The π–π dispersion coefficient between 1,3,4-thiadiazole and silabenzene

1,3,4-Thiadiazole, C₂H₂N₂S, is the planar ring S–CH–N–N–CH, numbered 1 to 5 in that order. The ring atoms lie on a circle in the yz plane, with z pointing from its centre to S1 and numbers increasing from +z towards +y, and outside bonds are radial. Its bonds, and their symmetric copies, are S1–C2 = 1.73, C2–N3 = 1.31, N3–N4 = 1.34 and C–H = 1.09 Å. It is described by 6 π electrons (38 more are frozen) in 5 orbitals: π₁² π₂² π₃² of Hartree–Fock (RHF) in cc-pVDZ, and the 2 virtual π combinations closest to the STO-3G space.

Silabenzene, C₅H₆Si, is the planar ring SiH–CH–CH–CH–CH–CH, numbered 1 to 6 in that order. The ring atoms lie on a circle in the yz plane, with z pointing from its centre to Si1 and numbers increasing from +z towards +y, and outside bonds are radial. Its bonds, and their symmetric copies, are Si1–C2 = 1.77, C2–C3 = 1.40, C3–C4 = 1.40, Si–H = 1.48 and C–H = 1.09 Å. It is described by 6 π electrons (44 more are frozen) in 6 orbitals: π₁² π₂² π₃² of Hartree–Fock (RHF) in cc-pVDZ, and the 3 virtual π combinations closest to the STO-3G space.

Each is in the lowest totally symmetric singlet state of its Coulomb Hamiltonian, whose rounded integrals define a finite-basis problem. Let s and ω be the squared transition dipoles along an axis i and the excitation energies of 1,3,4-thiadiazole, s′ and ω′ those of silabenzene along j, and X_ij = Σss′/(ω + ω′). Bound the dispersion energy −C₆/R⁶ in atomic units from moments of the two spectra. Bounds are rounded outwards. Widths are taken from the printed bounds; other table entries, intermediate steps and diagnostics use unrounded values.

As exceptions, the intervals for C₆, the geometric mean and Tang's rule come from other printed intervals. So does any percentage after “at least”, which is rounded down.

In each energy, 1/(ω + ω′) has derivatives of alternating sign. So Gauss's rule from k Lanczos steps (a₁ is the mean ω, b₁ its spread) bounds X from below, and Radau's, with one more line at the gap Δ, from above. The ground states and gaps come from untimed diagonalizations, and are then verified. Each row gives a spectrum's main excitation, its moments, and both rules as strengths at energies (π orbitals give no dipole along x):
spectrum | largest part | Δ | Σs | a₁ | b₁ | Radau, k = 1 | a₂ | Gauss, k = 2
1,3,4-thiadiazole, z | 56% π₂ → π₄ | 0.306 | 3.637 | 0.4468 | 0.112 | 1.405 at 0.3060, 2.232 at 0.5353 | 0.5949 | 2.823 at 0.3868, 0.813 at 0.6548
1,3,4-thiadiazole, y | 67% π₃ → π₄ | 0.376 | 2.804 | 0.4416 | 0.0751 | 1.591 at 0.3760, 1.213 at 0.5275 | 0.8612 | 2.722 at 0.4285, 0.082 at 0.8742
silabenzene, z | 53% π₃ → π₄ | 0.321 | 5.416 | 0.3928 | 0.0814 | 3.046 at 0.3210, 2.371 at 0.4851 | 0.6849 | 5.074 at 0.3717, 0.343 at 0.7060
silabenzene, y | 54% π₃ → π₅ | 0.229 | 4.829 | 0.4034 | 0.0630 | 0.557 at 0.2290, 4.272 at 0.4262 | 0.7556 | 4.688 at 0.3925, 0.141 at 0.7665

The gaps alone give X_zz ≤ 3.637×5.416/(0.306 + 0.321) ≈ 31.5, and the means give X_zz ≥ 3.637×5.416/(0.4468 + 0.3928) ≈ 23.4. The two-line Radau spectra give X_zz ≤ 1.405×3.046/0.6270 + 1.405×2.371/0.7911 + 2.232×3.046/0.8563 + 2.232×2.371/1.0204 ≈ 24.2, and the Gauss ones X_zz ≥ 2.823×5.074/0.7585 + 2.823×0.343/1.0928 + 0.813×5.074/1.0265 + 0.813×0.343/1.3608 ≈ 23.9. Averaged over orientations, C₆ = ⅔(X_zz + X_zy + X_yz + X_yy).
k | Lanczos ms | X_zz | X_zy | X_yz | X_yy | C₆ | width/middle
1 | 0.4 | [23.46, 24.16] | [20.65, 21.21] | [18.20, 18.53] | [16.02, 16.27] | [52.2, 53.5] | 2.5%
2 | 0.7 | [23.996, 24.033] | [21.048, 21.077] | [18.434, 18.453] | [16.174, 16.189] | [53.101, 53.168] | 0.13%
3 | 0.9 | [24.0236, 24.0264] | [21.0691, 21.0716] | [18.4493, 18.4507] | [16.1849, 16.1863] | [53.1512, 53.1567] | 0.010%

From k = 2, taking only 1,3,4-thiadiazole to k = 3 closes 54% of the unrounded width, and taking only silabenzene there closes 38%.

At a fixed orientation, the pair of axes along the separation (listed first) counts four times and each transverse pair once. For example:
axes of 1,3,4-thiadiazole | parallel axes of silabenzene | C₆ | k = 3
x, y, z | x, y, z | X_yy + X_zz | [40.2085, 40.2127]
x, y, z | x, z, y | X_yz + X_zy | [39.5184, 39.5223]
x, y, z | z, x, y | X_zy | [21.0691, 21.0716]
x, y, z | y, x, z | X_zz | [24.0236, 24.0264]
z, x, y | x, y, z | X_yz | [18.4493, 18.4507]
z, x, y | x, z, y | X_yy | [16.1849, 16.1863]
z, x, y | z, x, y | X_yy + 4X_zz | [112.279, 112.292]

With up to 14 steps, the like pairs' coefficients are C in [31.767, 31.768] (1,3,4-thiadiazole) and C′ in [89.146, 89.147] (silabenzene). Their geometric mean, [53.215, 53.217], is an upper bound by Cauchy–Schwarz, and is at least 0.10% too high. With the mean polarizabilities α in [10.038, 10.039] and α′ in [17.594, 17.595], Tang's rule 2CC′/(Cα′/α + C′α/α′) gives [53.160, 53.163], at least 0.0062% too high.